Two strictly correlated electrons in a dome-shaped dot with a Gaussian core

In the continuous plane, two electrons have a density ρ that is the sum of a part ∝ exp(−r²), holding 1, and a part ∝ (1 − r²/100) for r < 10, holding 1. Pairs at distance d repel with w = exp(−d/5)/d. V is the least mean repulsion of any plan, a joint distribution of the two positions with density ρ.

Bounds on the repulsion are rounded outwards (lower ones down, upper ones up). Gaps come from the printed numbers.

The distance is at most r₁ + r₂, with equality on opposite sides of the centre. Its mean is therefore at most ∫rρ ≈ 1·0.8862 + 1·(16/3) ≈ 6.220, and as w is falling and convex, V ≥ w(∫rρ) ≥ 0.0463. Convexity also makes it best to match small radii with large ones, since swapping partners brings two distances closer together whenever one pair has both larger radii. With N(r) the mean number within r, the optimal plan has N(r₁) = t and N(r₂) = 2 − t, for t uniform in (0, 1). The two radii meet at r = 1.69.

To bound its energy, cut t into K equal slices. Since w is convex, a pair's mean repulsion in a slice is at least w at its mean distance (Jensen), and at most the chord of w there, drawn across all distances that the positions' ranges allow (w at the least, if they are unbounded). For K = 5, with the chords from unrounded radii:
t | inner radius | outer radius | mean distance | repulsion ≥ | ≤
0 to 0.2 | 0 to 0.467 | 7.43 to ∞ | 0.304 + 8.35 | 0.0204 | 0.0305
0.2 to 0.4 | 0.467 to 0.703 | 6.06 to 7.43 | 0.5876 + 6.733 | 0.0315 | 0.0330
0.4 to 0.6 | 0.703 to 0.935 | 4.75 to 6.06 | 0.817 + 5.41 | 0.0462 | 0.0485
0.6 to 0.8 | 0.935 to 1.21 | 3.25 to 4.75 | 1.067 + 4.027 | 0.0708 | 0.0766
0.8 to 1 | 1.21 to 1.69 | 1.69 to 3.25 | 1.420 + 2.376 | 0.1232 | 0.1412

Averaging over the slices, with the last upper bound standing for V in gap/V:
K | V ≥ | V ≤ | gap/V | time
1 | 0.0463 | 0.4205 | 632% | <0.01 s
2 | 0.0547 | 0.1015 | 79% | <0.01 s
5 | 0.05842 | 0.06596 | 13% | 0.01 s
20 | 0.05918 | 0.05970 | 0.88% | 0.04 s
100 | 0.0592240 | 0.0592500 | 0.044% | 0.1 s
500 | 0.05922585 | 0.05922739 | 0.0026% | 0.8 s

The dual certificate is the Kantorovich potential u, with u′(r) = w′(r + f), where f is the partner's radius, and u(∞) = 0. Then u(r₁) + u(r₂) − w(d) is greatest on the plan, where it equals 0.2436, so V = ∫ρu − 0.2436. Uncertified values:
r | N(r) | f | w(r + f) | u(r) | u(f)
0.099 | 0.010 | 9.49 | 0.0153 | 0.2432 | 0.0158
0.22 | 0.048 | 8.83 | 0.0181 | 0.2426 | 0.0191
0.4 | 0.151 | 7.82 | 0.0235 | 0.2414 | 0.0257
0.59 | 0.301 | 6.72 | 0.0317 | 0.2397 | 0.0357
0.76 | 0.450 | 5.736 | 0.0420 | 0.2375 | 0.0481
0.93 | 0.596 | 4.774 | 0.0560 | 0.2345 | 0.0651
1.1 | 0.726 | 3.85 | 0.0751 | 0.2302 | 0.0885
1.4 | 0.898 | 2.337 | 0.1267 | 0.2173 | 0.1531
1.9 | 1.044 | 1.5476 | 0.1456 | 0.1817 | 0.2075
4 | 1.294 | 1.072 | 0.0715 | 0.0841 | 0.2310
6.1 | 1.606 | 0.697 | 0.0378 | 0.0430 | 0.2384
7.8 | 1.847 | 0.403 | 0.0236 | 0.0259 | 0.2414